# Decoupling the two spins with squares of Cholesky vectors: one N=N bond and one lone pair of cis-diazene with its N2–N3–H4 angle at 75°

cis-diazene (H₂N₂, SMILES [H]/N=N\[H], with its heavy atoms numbered from the left), with its N2–N3–H4 angle set to 75°. Bond lengths in Å: N2–N3 1.20. We keep 6 electrons in 5 localized RHF/cc-pVDZ orbitals, and freeze the other 10. Filled in the mean field: 1 = σ(N2–N3), 2 = sp(N3), 3 = π(N2–N3). Empty: 4 = π*(N2–N3), 5 = σ*(N2–N3). The exchange integrals (pq|pq) listed below are rounded up, to keep the repulsion positive.

H = Σ h_pq E_pq + ½ Σ (pq|rs) (E_pq E_rs − δ_qr E_ps), where E_pq = a†_p↑ a_q↑ + a†_p↓ a_q↓. It is defined by these rounded integrals, in millihartree, with h_pq = h_qp and (pq|rs) = (qp|rs) = (rs|pq). Any others are zero.
h11 = −4278, h22 = −3342, h33 = −3123, h44 = −2879, h55 = −2701, h12 = −183, h15 = 219, h25 = 118, h34 = 268
(11|11) = 899, (11|22) = 516, (11|33) = 612, (11|44) = 604, (11|55) = 788, (22|22) = 775, (22|33) = 463, (22|44) = 519, (22|55) = 543, (33|33) = 538, (33|44) = 547, (33|55) = 582, (44|44) = 589, (44|55) = 608, (55|55) = 760
(12|12) = 23, (13|13) = 71, (14|14) = 26, (15|15) = 180, (23|23) = 36, (24|24) = 60, (25|25) = 43, (34|34) = 169, (35|35) = 32, (45|45) = 43
(11|12) = 4, (11|15) = 4, (11|25) = −63, (11|34) = 1, (22|12) = 24, (22|15) = −125, (22|25) = 34, (22|34) = −160, (33|12) = 5, (33|15) = 6, (33|25) = −33, (33|34) = 6, (44|12) = 5, (44|15) = −5, (44|25) = −24, (44|34) = −7, (55|12) = 2, (55|15) = −2, (55|25) = −42, (55|34) = −3
(12|15) = −27, (12|25) = −17, (12|34) = −20, (13|14) = 1, (13|23) = 19, (13|24) = −31, (13|35) = 2, (13|45) = 49, (14|23) = −14, (14|24) = 11, (14|35) = 28, (15|25) = −17, (15|34) = 133, (23|24) = −45, (23|35) = −14, (23|45) = 13, (24|35) = 10, (24|45) = −21, (25|34) = −22

Proved bounds are rounded outwards, and the gaps between them come from the printed numbers. Means, estimates and other approximate numbers below are rounded one at a time, so a list of them can miss its exact total in the last digit, and one that shows as zero may just be small. The bounds and gains that are used to compare choices come from unrounded coefficients, so a proof with rounded ones can differ from them. Choices that are combined are tuned again together, so their gains do not simply add.

The aim is to bound the lowest energy E of 6 electrons from below. Every level has a state with three electrons of each spin. One spin then has 10 states, against 100 for both together. So the plan is to pay for the repulsion between opposite spins with squares, and to solve what is left for each spin exactly.

## A trial state

H is small enough to diagonalize numerically, so we use the ground state and its energy to choose a short trial state, allowing up to seven configurations and 26 determinants in all. For an upper bound, mix these configurations, where |↑2↓↑↓⟩ means a†_1↑ a†_2↑ a†_2↓ a†_3↓ a†_4↑ a†_5↓ acting on the vacuum, and so on:
φ1 = |22200⟩
φ2 = |22020⟩
φ3 = |↑2↑↓↓⟩ − 2|↑2↓↑↓⟩ + |↑2↓↓↑⟩ + |↓2↑↑↓⟩ − 2|↓2↑↓↑⟩ + |↓2↓↑↑⟩
φ4 = |02202⟩
φ5 = |20220⟩
φ6 = 2|2↑↑↓↓⟩ − |2↑↓↑↓⟩ − |2↑↓↓↑⟩ − |2↓↑↑↓⟩ − |2↓↑↓↑⟩ + 2|2↓↓↑↑⟩
φ7 = |02022⟩
The determinant |22200⟩ has the energy −2·4278 − 2·3342 − 2·3123 + 899 + 775 + 538 + 4·516 + 4·612 + 4·463 − 2·23 − 2·71 − 2·36 = −13170. By the Slater–Condon rules, the lower triangle of ⟨φi|H + 13170|φj⟩ is
φ1: 0
φ2: 169, 773
φ3: 798, 504, 25374
φ4: 180, 0, 504, 3041
φ5: 60, 36, 0, 0, 1156
φ6: −192, −132, 552, 0, −60, 18516
φ7: 0, 180, 798, 169, 0, 0, 3838
Take ψ = 200 φ1 − 37 φ2 − 5 φ3 − 11 φ4 − 9 φ5 + 2 φ6 + 3 φ7. Then ⟨ψ|H + 13170|ψ⟩ = −2794512 and ⟨ψ|ψ⟩ = 41928, so E ≤ −13170 − 2794512/41928 ≤ −13236.6.

## The repulsion between the spins

For one spin, let δn1 be the occupation of orbital 1 less its value in φ1, let T12 = a†_1 a_2 + a†_2 a_1, and so on, and let X_pq be δn_p for p = q and T_pq for p < q. Then
H = −5394 + H↑ + H↓ + C, with C = Σ (pq|rs) X_pq↑ X_rs↓.
Here H↑ has all the terms that act only on up electrons, along with the mean field of the down electrons in φ1, and likewise H↓. Eliminate δn5, since the δn add up to zero, and factorize C by Cholesky's method, each time taking the largest remaining diagonal element among the T that excite φ1. Stop when that element is 2 millihartree or less. With the vectors rounded, and their weights lowered to keep the rest positive,
C = 179 L1↑ L1↓ + 70 L2↑ L2↓ + 59 L3↑ L3↓ + 39 L4↑ L4↓ + 30 L5↑ L5↓ + C′
L1 = T15 + 0.03 δn1 − 0.68 δn2 + 0.04 δn3 − 0.02 δn4 − 0.15 T12 − 0.09 T25 + 0.74 T34
L2 = T34 − 0.94 δn2 + 0.05 δn3 − 0.02 δn4 + 0.01 T15 − 0.14 T25
L3 = T24 − 0.52 T13 + 0.18 T14 − 0.75 T23 + 0.17 T35 − 0.35 T45
L4 = T25 − 0.51 δn1 + 1.39 δn2 + 0.25 δn3 + 0.44 δn4 − 0.48 T12 − 0.02 T15 − 0.01 T34
L5 = T35 + 0.24 T13 + 0.86 T14 − 0.21 T23 + 0.12 T45
Exact elimination shows that the matrix of C′ is positive too, so C′ is a sum of more such terms.

## The plain squares

The square (L↑ + L↓)² shows that L↑ L↓ ≥ −½ L↑² − ½ L↓². Using this for every term cancels the repulsion within each spin too, and leaves each spin the one-electron operator
F = −4143 − 823.5 δn1 − 302.5 δn2 − 320 δn3 + 17.5 δn4 + 596 δn5 − 137.5 T12 − 4.5 T15 + 29 T25 − 15.5 T34
Its lowest eigenvalue, rounded down and checked in exact arithmetic, gives Onsager's bound, E ≥ −5394 − 2·4144.8 = −13683.6, which is about 447.0 below the upper bound. In φ1, each T_ia from a filled to an empty orbital has ⟨T_ia²⟩ = 1, so these squares have the mean Σ (ia|ia) = 26 + 180 + 60 + 43 + 169 + 32 = 510.

## Squares that nearly vanish

Let A be the anti-Hermitian partner of L, with a†_i a_a − a†_a a_i in place of each such T_ia, and no other terms. Then L + A annihilates φ1. For any w > 0 and any y,
w |L↑ + y A↑ + L↓/4w|² = ½ L↑ L↓ + w |L↑ + y A↑|² + L↓²/16w,
where |B|² = B†B, and the same square with the spins exchanged pays for the other half. The plain square has w = ¼ and y = 0. With y near 1, a larger w lowers φ1 less, but lowers the state that L excites more. Suppose that L has the weight K, and that the state excited by its first T lies Δ above φ1 in F. If nothing else mattered, the best values would be w = √(Δ² + K²)/4K and y = Δ/√(Δ² + K²), and would raise the bound by K + Δ − √(Δ² + K²).

That estimate takes each vector alone, and ignores all other states and terms. The last column is what each really adds to those above it, with every w and y tuned (computed, not proved).

| vector | K | Δ | estimated w | estimated gain | computed gain |
| --- | --- | --- | --- | --- | --- |
| L1 | 179 | 1419.5 | 2.0 | 167.8 | 201.3 |
| L2 | 70 | 337.5 | 1.2 | 62.8 | 31.8 |
| L3 | 59 | 320 | 1.4 | 53.6 | 68.0 |
| L4 | 39 | 898.5 | 5.8 | 38.2 | 34.2 |
| L5 | 30 | 916 | 7.6 | 29.5 | 44.2 |

Treat L1, L2, L3, L4 and L5, and keep the plain squares for the rest. Each spin is then left with the matrix F − Σ K (w |L + y A|² + L²/16w − ½ L²). Rounding can spoil the best w and y, so for a proof we tune them three times, with different safety margins, and keep the best rounded set.
Tuning gives (w, y) = (0.54, 0.82) for L1, (w, y) = (0.38, 0.73) for L2, (w, y) = (0.63, 1.04) for L3, (w, y) = (1, 1.01) for L4 and (w, y) = (1.81, 1.06) for L5. With one spin's occupations written in a row, the lowest diagonal elements of its matrix are then about
11100: −3953, 11010: −3934, 10110: −3926, 01110: −3468, 11001: −3432, 10101: −3395, 10011: −3652, 01011: −3242
Its lowest eigenvector has a weight of about 0.88 on the mean field, and its lowest eigenvalue is at least −3955.1. So E ≥ −5394 − 2·3955.1 = −13304.2.

The lower bound is at most 67.6 below the upper bound. Evaluating each nonnegative part in ψ shows where that slack lies.

| part | slack |
| --- | --- |
| the squares for L1 | 19.7 |
| the squares for L2 | 8.1 |
| the squares for L3 | 10.3 |
| the squares for L4 | 5.9 |
| the squares for L5 | 2.3 |
| the plain squares for the rest of C | 11.3 |
| each spin's matrix, above its lowest eigenvalue | 10.0 |

We also tried measuring each X in the squares from a new centre, found by a numerical search. A proof with the new centres raises the bound by only about 1.2, so keep the simpler one.

## Result

So −13304.2 ≤ E ≤ −13236.6 is proved for this Hamiltonian. The window is 67.6 millihartree wide, against the 66.6 by which the upper bound lies below the mean-field determinant. Diagonalizing in floating point gives E ≈ −13238.8, which isn't part of the proof.

# The same method for one N=N bond and one lone pair of cis-diazene with its N2–N3–H4 angle at 155°

cis-diazene (H₂N₂, SMILES [H]/N=N\[H], with its heavy atoms numbered from the left), with its N2–N3–H4 angle set to 155°. Bond lengths in Å: N2–N3 1.20. We keep 6 electrons in 5 localized RHF/cc-pVDZ orbitals, and freeze the other 10. Filled in the mean field: 1 = σ(N2–N3), 2 = sp(N3), 3 = π(N2–N3). Empty: 4 = π*(N2–N3), 5 = σ*(N2–N3). The exchange integrals (pq|pq) listed below are rounded up, to keep the repulsion positive.

H = Σ h_pq E_pq + ½ Σ (pq|rs) (E_pq E_rs − δ_qr E_ps), where E_pq = a†_p↑ a_q↑ + a†_p↓ a_q↓. It is defined by these rounded integrals, in millihartree, with h_pq = h_qp and (pq|rs) = (qp|rs) = (rs|pq). Any others are zero.
h11 = −4281, h22 = −3221, h33 = −3118, h44 = −2868, h55 = −2716, h12 = −127, h15 = 221, h25 = 80, h34 = 255
(11|11) = 881, (11|22) = 559, (11|33) = 606, (11|44) = 602, (11|55) = 796, (22|22) = 729, (22|33) = 477, (22|44) = 510, (22|55) = 555, (33|33) = 536, (33|44) = 548, (33|55) = 590, (44|44) = 589, (44|55) = 616, (55|55) = 788
(12|12) = 42, (13|13) = 74, (14|14) = 28, (15|15) = 181, (23|23) = 24, (24|24) = 31, (25|25) = 33, (34|34) = 172, (35|35) = 34, (45|45) = 46
(11|12) = −6, (11|15) = −11, (11|25) = −26, (11|34) = −6, (22|12) = 43, (22|15) = −120, (22|25) = −15, (22|34) = −138, (33|12) = 2, (33|25) = −16, (33|34) = 3, (44|12) = 3, (44|15) = −4, (44|25) = −13, (44|34) = −1, (55|12) = −3, (55|15) = 6, (55|25) = −22, (55|34) = 9
(12|15) = −11, (12|25) = −27, (12|34) = −12, (13|14) = −5, (13|23) = 11, (13|24) = −19, (13|35) = −1, (13|45) = 52, (14|23) = −10, (14|24) = 8, (14|35) = 30, (14|45) = −3, (15|25) = −11, (15|34) = 134, (23|24) = −25, (23|35) = −8, (23|45) = 8, (24|35) = 6, (24|45) = −13, (25|34) = −11

The aim is to bound the lowest energy E of 6 electrons from below. Every level has a state with three electrons of each spin. One spin then has 10 states, against 100 for both together.

## A trial state

H is small enough to diagonalize numerically, so we use the ground state and its energy to choose a short trial state, allowing up to seven configurations and 26 determinants in all. For an upper bound, mix these configurations, where |↑2↓↑↓⟩ means a†_1↑ a†_2↑ a†_2↓ a†_3↓ a†_4↑ a†_5↓ acting on the vacuum, and so on:
φ1 = |22200⟩
φ2 = |22020⟩
φ3 = |↑2↑↓↓⟩ − 2|↑2↓↑↓⟩ + |↑2↓↓↑⟩ + |↓2↑↑↓⟩ − 2|↓2↑↓↑⟩ + |↓2↓↑↑⟩
φ4 = |02202⟩
φ5 = |02022⟩
φ6 = |20220⟩
φ7 = 2|2↑↑↓↓⟩ − |2↑↓↑↓⟩ − |2↑↓↓↑⟩ − |2↓↑↑↓⟩ − |2↓↑↓↑⟩ + 2|2↓↓↑↑⟩
The determinant |22200⟩ has the energy −2·4281 − 2·3221 − 2·3118 + 881 + 729 + 536 + 4·559 + 4·606 + 4·477 − 2·42 − 2·74 − 2·24 = −12806. By the Slater–Condon rules, the lower triangle of ⟨φi|H + 12806|φj⟩ is
φ1: 0
φ2: 172, 747
φ3: 804, 492, 25374
φ4: 181, 0, 492, 3055
φ5: 0, 181, 804, 172, 3806
φ6: 31, 24, 0, 0, 0, 754
φ7: −102, −66, 330, 0, 0, −36, 16368
Take ψ = 200 φ1 − 40 φ2 − 5 φ3 − 11 φ4 + 3 φ5 − 6 φ6 + φ7. Then ⟨ψ|H + 12806|ψ⟩ = −2808689 and ⟨ψ|ψ⟩ = 42078, so E ≤ −12806 − 2808689/42078 ≤ −12872.7.

## The repulsion between the spins

For one spin, let δn1 be the occupation of orbital 1 less its value in φ1, let T12 = a†_1 a_2 + a†_2 a_1, and so on, and let X_pq be δn_p for p = q and T_pq for p < q. Then
H = −5430 + H↑ + H↓ + C, with C = Σ (pq|rs) X_pq↑ X_rs↓.
Eliminate δn5, since the δn add up to zero, and factorize C by Cholesky's method, each time taking the largest remaining diagonal element among the T that excite φ1. With the vectors rounded, and their weights lowered to keep the rest positive,
C = 179 L1↑ L1↓ + 73 L2↑ L2↓ + 33 L3↑ L3↓ + 32 L4↑ L4↓ + 29 L5↑ L5↓ + 2 L6↑ L6↓ + C′
L1 = T15 − 0.09 δn1 − 0.7 δn2 − 0.03 δn3 − 0.06 δn4 − 0.06 T12 − 0.06 T25 + 0.74 T34
L2 = T34 − 0.04 δn1 − 0.73 δn2 − 0.03 δn3 − 0.03 δn4 − 0.05 T12 + 0.02 T15 − 0.04 T25
L3 = T35 − 0.03 T13 + 0.88 T14 − 0.24 T23 + 0.18 T24
L4 = T25 − 0.16 δn1 − 0.08 δn2 + 0.17 δn3 + 0.26 δn4 − 0.86 T12 − 0.01 T15
L5 = T24 − 0.63 T13 + 0.09 T14 − 0.79 T23 − 0.43 T45
L6 = T14 − 1.12 T13 − 0.44 T23 + 0.07 T24 + 0.43 T35 − 0.85 T45
Exact elimination shows that the matrix of C′ is positive too, so C′ is a sum of more such terms.

## The plain squares

The square (L↑ + L↓)² shows that L↑ L↓ ≥ −½ L↑² − ½ L↓². Using this for every term cancels the repulsion within each spin too, and leaves each spin the one-electron operator
F = −3927.5 − 792 δn1 − 120.5 δn2 − 300 δn3 + 19 δn4 + 625 δn5 − 71.5 T12 − 23 T15 + 0.5 T25 − 13 T34
Its lowest eigenvalue, rounded down and checked in exact arithmetic, gives Onsager's bound, E ≥ −5430 − 2·3928.5 = −13287, which is about 414.3 below the upper bound. In φ1, each T_ia from a filled to an empty orbital has ⟨T_ia²⟩ = 1, so these squares have the mean Σ (ia|ia) = 28 + 181 + 31 + 33 + 172 + 34 = 479.

## Squares that nearly vanish

The last column is what each really adds to those above it, with every w and y tuned (computed, not proved).

| vector | K | Δ | estimated w | estimated gain | computed gain |
| --- | --- | --- | --- | --- | --- |
| L1 | 179 | 1417 | 2.0 | 167.7 | 203.5 |
| L2 | 73 | 319 | 1.1 | 64.8 | 32.5 |
| L3 | 33 | 925 | 7.0 | 32.4 | 53.5 |
| L4 | 32 | 745.5 | 5.8 | 31.3 | 30.6 |
| L5 | 29 | 139.5 | 1.2 | 26.0 | 18.1 |
| L6 | 2 | 811 | 101.4 | 2.0 | 1.9 |

Treat L1, L2, L3, L4 and L5, and keep the plain squares for the rest.
Tuning gives (w, y) = (0.5, 0.85) for L1, (w, y) = (0.36, 0.75) for L2, (w, y) = (1.58, 1.05) for L3, (w, y) = (0.66, 1.03) for L4 and (w, y) = (0.32, 0.81) for L5. With one spin's occupations written in a row, the lowest diagonal elements of its matrix are then about
11100: −3756, 11010: −3721, 10110: −3756, 01110: −3254, 11001: −3189, 10101: −3208, 10011: −3376, 01011: −2989
Its lowest eigenvector has a weight of about 0.00 on the mean field, and its lowest eigenvalue is at least −3759.8. So E ≥ −5430 − 2·3759.8 = −12949.6.

The lower bound is at most 76.9 below the upper bound.

| part | slack |
| --- | --- |
| the squares for L1 | 20.8 |
| the squares for L2 | 7.4 |
| the squares for L3 | 2.7 |
| the squares for L4 | 6.4 |
| the squares for L5 | 11.3 |
| the plain squares for the rest of C | 12.6 |
| each spin's matrix, above its lowest eigenvalue | 15.7 |

## Recentring

Each spin can now move away from the mean field without paying for the repulsion between the two spins' displacements. To make it pay, measure each X from a new centre x. Then
C = Σ (pq|rs) [(X↑ − x)_pq (X↓ − x)_rs + x_pq (X↑ + X↓ − x)_rs].
Treat the first term as before, with the same A, and give each spin its own linear term and half of the constant. The best centres are the means of the X in the lowest state, or mixture of states, that results.

In the present eigenvector, the largest means are about −1.00 for δn2, 1.00 for δn4 and 0.11 for T12. With every vector treated, and the centres tuned to suit, going back to the plain square would lose about 2.2 for L6 (computed, not proved). So treat the same vectors as before. For that choice, a numerical search leads to the centres −0.06 for δn2, −0.11 for δn3, 0.17 for δn4, 0.01 for T12, −0.02 for T25 and −0.03 for T34.
Tuning gives (w, y) = (0.54, 0.84) for L1, (w, y) = (0.38, 0.76) for L2, (w, y) = (1.62, 1.04) for L3, (w, y) = (1.05, 0.99) for L4 and (w, y) = (0.41, 0.8) for L5. With one spin's occupations written in a row, the lowest diagonal elements of its matrix are then about
11100: −3752, 11010: −3729, 10110: −3747, 01110: −3254, 11001: −3192, 10101: −3243, 10011: −3429, 01011: −3026
Its lowest eigenvector has a weight of about 1.00 on the mean field, and its lowest eigenvalue is at least −3753.3. So E ≥ −5430 − 2·3753.3 = −12936.6.

The lower bound is at most 63.9 below the upper bound.

| part | slack |
| --- | --- |
| the squares for L1 | 18.7 |
| the squares for L2 | 6.4 |
| the squares for L3 | 2.6 |
| the squares for L4 | 4.3 |
| the squares for L5 | 9.3 |
| the plain squares for the rest of C | 14.1 |
| each spin's matrix, above its lowest eigenvalue | 8.4 |
| rounding of the total and of the rows above | 0.1 |

## Result

So −12936.6 ≤ E ≤ −12872.7 is proved for this Hamiltonian. The window is 63.9 millihartree wide, against the 66.7 by which the upper bound lies below the mean-field determinant. Diagonalizing in floating point gives E ≈ −12874.2, which isn't part of the proof.

# The same method for one N=N bond and one lone pair of cis-diazene with its N2–N3–H4 angle at 180°

cis-diazene (H₂N₂, SMILES [H]/N=N\[H], with its heavy atoms numbered from the left), with its N2–N3–H4 angle set to 180°. It lies in the xy plane. Bond lengths in Å: N2–N3 1.20. We keep 6 electrons in 5 localized RHF/cc-pVDZ orbitals, and freeze the other 10. Filled in the mean field: 1 = σ(N2–N3), 2 = p(N3), 3 = πz(N2–N3). Empty: 4 = πz*(N2–N3), 5 = σ*(N2–N3). The exchange integrals (pq|pq) listed below are rounded up, to keep the repulsion positive.

H = Σ h_pq E_pq + ½ Σ (pq|rs) (E_pq E_rs − δ_qr E_ps), where E_pq = a†_p↑ a_q↑ + a†_p↓ a_q↓. It is defined by these rounded integrals, in millihartree, with h_pq = h_qp and (pq|rs) = (qp|rs) = (rs|pq). Any others are zero.
h11 = −4298, h22 = −3146, h33 = −3116, h44 = −2861, h55 = −2725, h12 = 27, h15 = 223, h25 = −9, h34 = 249
(11|11) = 873, (11|22) = 584, (11|33) = 604, (11|44) = 601, (11|55) = 798, (22|22) = 664, (22|33) = 481, (22|44) = 506, (22|55) = 567, (33|33) = 534, (33|44) = 547, (33|55) = 593, (44|44) = 589, (44|55) = 620, (55|55) = 799
(12|12) = 56, (13|13) = 75, (14|14) = 29, (15|15) = 181, (23|23) = 18, (24|24) = 19, (25|25) = 35, (34|34) = 172, (35|35) = 34, (45|45) = 47
(11|12) = −3, (11|15) = −14, (11|25) = 2, (11|34) = −9, (22|12) = −8, (22|15) = −124, (22|25) = 5, (22|34) = −129, (33|12) = −2, (33|15) = −1, (33|25) = 1, (33|34) = 3, (44|12) = −3, (44|15) = −3, (44|25) = 1, (55|12) = −4, (55|15) = 9, (55|25) = 1, (55|34) = 13
(12|15) = 1, (12|25) = −38, (12|34) = 2, (13|14) = −7, (13|24) = 2, (13|35) = −1, (13|45) = 53, (14|23) = 1, (14|35) = 31, (14|45) = −4, (15|25) = −1, (15|34) = 134, (23|24) = −17, (23|35) = 1, (24|45) = 2, (25|34) = −1

The aim is to bound the lowest energy E of 6 electrons from below. Every level has a state with three electrons of each spin. One spin then has 10 states, against 100 for both together.

## A trial state

H is small enough to diagonalize numerically, so we use the ground state and its energy to choose a short trial state, allowing up to seven configurations and 26 determinants in all. For an upper bound, mix these configurations, where |↑2↓↑↓⟩ means a†_1↑ a†_2↑ a†_2↓ a†_3↓ a†_4↑ a†_5↓ acting on the vacuum, and so on:
φ1 = |22200⟩
φ2 = |22020⟩
φ3 = |↑2↑↓↓⟩ − 2|↑2↓↑↓⟩ + |↑2↓↓↑⟩ + |↓2↑↑↓⟩ − 2|↓2↑↓↑⟩ + |↓2↓↑↑⟩
φ4 = |02202⟩
φ5 = |02022⟩
φ6 = |20202⟩
φ7 = |22002⟩
The determinant |22200⟩ has the energy −2·4298 − 2·3146 − 2·3116 + 873 + 664 + 534 + 4·584 + 4·604 + 4·481 − 2·56 − 2·75 − 2·18 = −12671. By the Slater–Condon rules, the lower triangle of ⟨φi|H + 12671|φj⟩ is
φ1: 0
φ2: 172, 743
φ3: 804, 486, 25542
φ4: 181, 0, 486, 3084
φ5: 0, 181, 804, 172, 3829
φ6: 35, 0, 0, 56, 0, 1999
φ7: 34, 47, −318, 75, 29, 18, 1921
Take ψ = 200 φ1 − 40 φ2 − 5 φ3 − 11 φ4 + 3 φ5 − 3 φ6 − 3 φ7. Then ⟨ψ|H + 12671|ψ⟩ = −2789809 and ⟨ψ|ψ⟩ = 42048, so E ≤ −12671 − 2789809/42048 ≤ −12737.3.

## The repulsion between the spins

For one spin, let δn1 be the occupation of orbital 1 less its value in φ1, let T12 = a†_1 a_2 + a†_2 a_1, and so on, and let X_pq be δn_p for p = q and T_pq for p < q. Then
H = −5409 + H↑ + H↓ + C, with C = Σ (pq|rs) X_pq↑ X_rs↓.
Eliminate δn5, since the δn add up to zero, and factorize C by Cholesky's method, each time taking the largest remaining diagonal element among the T that excite φ1. Stop when that element is 2 millihartree or less. With the vectors rounded, and their weights lowered to keep the rest positive,
C = 180 L1↑ L1↓ + 73 L2↑ L2↓ + 34 L3↑ L3↓ + 33 L4↑ L4↓ + 18 L5↑ L5↓ + C′
L1 = T15 − 0.13 δn1 − 0.73 δn2 − 0.06 δn3 − 0.07 δn4 + 0.01 T12 − 0.01 T25 + 0.74 T34
L2 = T34 − 0.06 δn1 − 0.61 δn2 − 0.03 δn3 − 0.05 δn4 + 0.01 T12 + 0.01 T15
L3 = T25 + 0.02 δn1 + 0.08 δn2 − 1.09 T12 + 0.02 T15 + 0.01 T34
L4 = T35 − 0.03 T13 + 0.91 T14 + 0.03 T23
L5 = T24 + 0.11 T13 − 0.89 T23 + 0.11 T45
Exact elimination shows that the matrix of C′ is positive too, so C′ is a sum of more such terms.

## The plain squares

The square (L↑ + L↓)² shows that L↑ L↓ ≥ −½ L↑² − ½ L↓². Using this for every term cancels the repulsion within each spin too, and leaves each spin the one-electron operator
F = −3866 − 783 δn1 − 84 δn2 − 294.5 δn3 + 19 δn4 + 643 δn5 + 7 T12 − 31 T15 + 2 T25 − 10.5 T34
Its lowest eigenvalue, rounded down and checked in exact arithmetic, gives Onsager's bound, E ≥ −5409 − 2·3867.1 = −13143.2, which is about 405.9 below the upper bound. In φ1, each T_ia from a filled to an empty orbital has ⟨T_ia²⟩ = 1, so these squares have the mean Σ (ia|ia) = 29 + 181 + 19 + 35 + 172 + 34 = 470.

## Squares that nearly vanish

The last column is what each really adds to those above it, with every w and y tuned (computed, not proved).

| vector | K | Δ | estimated w | estimated gain | computed gain |
| --- | --- | --- | --- | --- | --- |
| L1 | 180 | 1426 | 2.0 | 168.7 | 206.0 |
| L2 | 73 | 313.5 | 1.1 | 64.6 | 32.5 |
| L3 | 34 | 727 | 5.4 | 33.2 | 31.8 |
| L4 | 33 | 937.5 | 7.1 | 32.4 | 53.0 |
| L5 | 18 | 103 | 1.5 | 16.4 | 4.7 |

Treat L1, L2, L3, L4 and L5, and keep the plain squares for the rest.
Tuning gives (w, y) = (0.48, 0.87) for L1, (w, y) = (0.35, 0.75) for L2, (w, y) = (0.45, 1.06) for L3, (w, y) = (2.7, 1.06) for L4 and (w, y) = (0.27, 0.5) for L5. With one spin's occupations written in a row, the lowest diagonal elements of its matrix are then about
11100: −3699, 11010: −3659, 10110: −3702, 01110: −3340, 11001: −3275, 10101: −3136, 10011: −3445, 01011: −3212
Its lowest eigenvector has a weight of about 0.90 on the mean field, and its lowest eigenvalue is at least −3703.2. So E ≥ −5409 − 2·3703.2 = −12815.4.

The lower bound is at most 78.1 below the upper bound.

| part | slack |
| --- | --- |
| the squares for L1 | 21.8 |
| the squares for L2 | 7.9 |
| the squares for L3 | 8.9 |
| the squares for L4 | 0.6 |
| the squares for L5 | 10.9 |
| the plain squares for the rest of C | 11.9 |
| each spin's matrix, above its lowest eigenvalue | 16.1 |

## Recentring

Each spin can now move away from the mean field without paying for the repulsion between the two spins' displacements. To make it pay, measure each X from a new centre x.

In the present eigenvector, the largest means are about −0.09 for δn3, 0.09 for δn4 and 0.58 for T34. A numerical search leads to the centres −0.09 for δn2, −0.1 for δn3, 0.19 for δn4, −0.02 for T12, −0.01 for T15 and −0.04 for T34.
Tuning gives (w, y) = (0.53, 0.85) for L1, (w, y) = (0.38, 0.77) for L2, (w, y) = (0.75, 1) for L3, (w, y) = (2.9, 1.06) for L4 and (w, y) = (0.36, 0.78) for L5. With one spin's occupations written in a row, the lowest diagonal elements of its matrix are then about
11100: −3694, 11010: −3669, 10110: −3690, 01110: −3353, 11001: −3303, 10101: −3161, 10011: −3518, 01011: −3298
Its lowest eigenvector has a weight of about 1.00 on the mean field, and its lowest eigenvalue is at least −3694.2. So E ≥ −5409 − 2·3694.2 = −12797.4.

The lower bound is at most 60.1 below the upper bound.

| part | slack |
| --- | --- |
| the squares for L1 | 18.9 |
| the squares for L2 | 6.3 |
| the squares for L3 | 5.2 |
| the squares for L4 | 0.5 |
| the squares for L5 | 7.2 |
| the plain squares for the rest of C | 14.5 |
| each spin's matrix, above its lowest eigenvalue | 7.4 |
| rounding of the total and of the rows above | 0.1 |

## Result

So −12797.4 ≤ E ≤ −12737.3 is proved for this Hamiltonian. The window is 60.1 millihartree wide, against the 66.3 by which the upper bound lies below the mean-field determinant. Diagonalizing in floating point gives E ≈ −12738.1, which isn't part of the proof.

# The same method for 4 electrons in 4 orbitals of the molecule N#CC1=NO1

The molecule C₂N₂O (SMILES N#CC1=NO1, with its heavy atoms numbered from the left). Bond lengths in Å: C3–N4 1.24; N4–O 1.57. We keep 4 electrons in 4 localized RHF/6-31G orbitals, and freeze the other 30. Filled in the mean field: 1 = σ(C3–N4), 2 = p(N4) − p(O). Empty: 3 = σ*(N4–O), 4 = σ*(C3–N4). The exchange integrals (pq|pq) listed below are rounded up, to keep the repulsion positive.

H = Σ h_pq E_pq + ½ Σ (pq|rs) (E_pq E_rs − δ_qr E_ps), where E_pq = a†_p↑ a_q↑ + a†_p↓ a_q↓. It is defined by these rounded integrals, in units of 5 millihartree, with h_pq = h_qp and (pq|rs) = (qp|rs) = (rs|pq). Any others are zero.
h11 = −552, h22 = −402, h33 = −350, h44 = −267, h12 = 23, h13 = −14, h14 = 15, h23 = 21, h24 = −7, h34 = −4
(11|11) = 164, (11|22) = 79, (11|33) = 105, (11|44) = 145, (22|22) = 120, (22|33) = 107, (22|44) = 79, (33|33) = 128, (33|44) = 104, (44|44) = 140
(12|12) = 2, (13|13) = 6, (14|14) = 34, (23|23) = 29, (24|24) = 3, (34|34) = 6
(11|12) = −2, (11|13) = 4, (11|14) = −8, (11|23) = −21, (11|34) = −4, (22|12) = −3, (22|13) = 5, (22|14) = −4, (22|23) = 18, (22|24) = 5, (22|34) = −1, (33|12) = −2, (33|13) = 5, (33|14) = −21, (33|23) = −8, (33|24) = 5, (33|34) = −3, (44|12) = −2, (44|13) = 3, (44|14) = −7, (44|23) = −20, (44|34) = −4
(12|13) = −3, (12|14) = −1, (12|24) = −1, (12|34) = 3, (13|24) = 3, (13|34) = −5, (14|23) = 11, (23|24) = 2, (23|34) = 3, (24|34) = −2

The aim is to bound the lowest energy E of 4 electrons from below. Every level has a state with two electrons of each spin. One spin then has 6 states, against 36 for both together.

## A trial state

H is small enough to diagonalize numerically, so we use the ground state and its energy to choose a short trial state, allowing up to seven configurations and 26 determinants in all. For an upper bound, mix these configurations, where |2↑↓0⟩ means a†_1↑ a†_1↓ a†_2↑ a†_3↓ acting on the vacuum, and so on:
φ1 = |2200⟩
φ2 = |2020⟩
φ3 = |0202⟩
φ4 = |↑↑↓↓⟩ − 2|↑↓↑↓⟩ + |↑↓↓↑⟩ + |↓↑↑↓⟩ − 2|↓↑↓↑⟩ + |↓↓↑↑⟩
φ5 = |2↑↓0⟩ − |2↓↑0⟩
φ6 = |20↑↓⟩ − |20↓↑⟩
φ7 = |↑02↓⟩ − |↓02↑⟩
The determinant |2200⟩ has the energy −2·552 − 2·402 + 164 + 120 + 4·79 − 2·2 = −1312. By the Slater–Condon rules, the lower triangle of ⟨φi|H + 1312|φj⟩ is
φ1: 0
φ2: 29, 208
φ3: 34, 0, 544
φ4: 66, 48, 48, 4638
φ5: 0, −52, 0, −102, 232
φ6: 4, −30, 0, −102, 4, 650
φ7: 0, −60, 0, −156, 38, 4, 1012
Take ψ = 200 φ1 − 29 φ2 − 12 φ3 − 3 φ4 − 7 φ5 − 3 φ6 − 2 φ7. Then ⟨ψ|H + 1312|ψ⟩ = −295524 and ⟨ψ|ψ⟩ = 41217, so E ≤ −1312 − 295524/41217 ≤ −1319.16.

## The repulsion between the spins

For one spin, let δn1 be the occupation of orbital 1 less its value in φ1, let T12 = a†_1 a_2 + a†_2 a_1, and so on, and let X_pq be δn_p for p = q and T_pq for p < q. Then
H = −442 + H↑ + H↓ + C, with C = Σ (pq|rs) X_pq↑ X_rs↓.
Eliminate δn4, since the δn add up to zero, and factorize C by Cholesky's method, each time taking the largest remaining diagonal element among the T that excite φ1. With the vectors rounded, and their weights lowered to keep the rest positive,
C = 33.8 L1↑ L1↓ + 25.3 L2↑ L2↓ + 5.9 L3↑ L3↓ + 1.3 L4↑ L4↓ + C′
L1 = T14 − 0.03 δn1 + 0.09 δn2 − 0.41 δn3 − 0.03 T12 + 0.32 T23
L2 = T23 − 0.03 δn1 + 1.45 δn2 + 0.64 δn3 + 0.01 T12 + 0.01 T14 + 0.08 T24 + 0.12 T34
L3 = T13 + 0.17 δn1 + 0.33 δn2 + 0.33 δn3 − 0.5 T12 + 0.5 T24 − 0.83 T34
L4 = T24 − 0.32 δn1 + 0.8 δn2 + 2 δn3 + 0.33 T12 + 0.04 T13 − 0.01 T14 − 0.02 T23 + 0.15 T34
Exact elimination shows that the matrix of C′ is positive too, so C′ is a sum of more such terms.

## The plain squares

The square (L↑ + L↓)² shows that L↑ L↓ ≥ −½ L↑² − ½ L↓². Using this for every term cancels the repulsion within each spin too, and leaves each spin the one-electron operator
F = −471 − 169 δn1 − 81 δn2 − 10.5 δn3 + 89.5 δn4 + 15.5 T12 − 0.5 T13 + 1.5 T14 + 12.5 T23 − 0.5 T24 − 11.5 T34
Its lowest eigenvalue, rounded down and checked in exact arithmetic, gives Onsager's bound, E ≥ −442 − 2·473.21 = −1388.42, which is about 69.26 below the upper bound. In φ1, each T_ia from a filled to an empty orbital has ⟨T_ia²⟩ = 1, so these squares have the mean Σ (ia|ia) = 6 + 34 + 29 + 3 = 72.

## Squares that nearly vanish

The last column is what each really adds to those above it, with every w and y tuned (computed, not proved).

| vector | K | Δ | estimated w | estimated gain | computed gain |
| --- | --- | --- | --- | --- | --- |
| L1 | 33.8 | 258.5 | 1.9 | 31.60 | 31.51 |
| L2 | 25.3 | 70.5 | 0.7 | 20.90 | 18.72 |
| L3 | 5.9 | 158.5 | 6.7 | 5.79 | 4.82 |
| L4 | 1.3 | 170.5 | 32.8 | 1.30 | 0.77 |

Treat L1, L2, L3 and L4, and keep the plain squares for the rest.
Tuning gives (w, y) = (0.7, 0.98) for L1, (w, y) = (0.38, 0.98) for L2, (w, y) = (0.7, 1) for L3 and (w, y) = (0.56, 1) for L4. With one spin's occupations written in a row, the diagonal elements of its matrix are then about
1100: −443.6, 1010: −429.1, 0110: −330.3, 1001: −308.6, 0101: −283.2, 0011: −281.8
Its lowest eigenvector has a weight of about 0.85 on the mean field, and its lowest eigenvalue is at least −445.31. So E ≥ −442 − 2·445.31 = −1332.62.

The lower bound is at most 13.46 below the upper bound.

| part | slack |
| --- | --- |
| the squares for L1 | 2.71 |
| the squares for L2 | 3.70 |
| the squares for L3 | 1.33 |
| the squares for L4 | 0.39 |
| the plain squares for the rest of C | 0.99 |
| each spin's matrix, above its lowest eigenvalue | 4.33 |
| rounding of the total and of the rows above | 0.01 |

## Recentring

Each spin can now move away from the mean field without paying for the repulsion between the two spins' displacements. To make it pay, measure each X from a new centre x.

In the present eigenvector, the largest means are about −0.14 for δn2, 0.14 for δn3 and −0.69 for T23. A numerical search leads to the centres −0.01 for δn1, −0.07 for δn2, 0.07 for δn3, 0.01 for δn4, −0.03 for T12, 0.02 for T14, −0.01 for T23, 0.01 for T24 and 0.02 for T34.
Tuning gives (w, y) = (0.85, 0.94) for L1, (w, y) = (0.47, 0.86) for L2, (w, y) = (1.11, 1.04) for L3 and (w, y) = (0.81, 0.99) for L4. With one spin's occupations written in a row, the diagonal elements of its matrix are then about
1100: −442.5, 1010: −432.6, 0110: −346.7, 1001: −312.2, 0101: −299.7, 0011: −312.8
Its lowest eigenvector has a weight of about 0.92 on the mean field, and its lowest eigenvalue is at least −442.66. So E ≥ −442 − 2·442.66 = −1327.32.

The lower bound is at most 8.16 below the upper bound.

| part | slack |
| --- | --- |
| the squares for L1 | 1.98 |
| the squares for L2 | 2.50 |
| the squares for L3 | 0.96 |
| the squares for L4 | 0.34 |
| the plain squares for the rest of C | 1.01 |
| each spin's matrix, above its lowest eigenvalue | 1.36 |
| rounding of the total and of the rows above | 0.01 |

## Result

So −1327.32 ≤ E ≤ −1319.16 is proved for this Hamiltonian. The window is 8.16 wide (about 41 millihartree), against the 7.16 by which the upper bound lies below the mean-field determinant. Diagonalizing in floating point gives E ≈ −1319.44, which isn't part of the proof.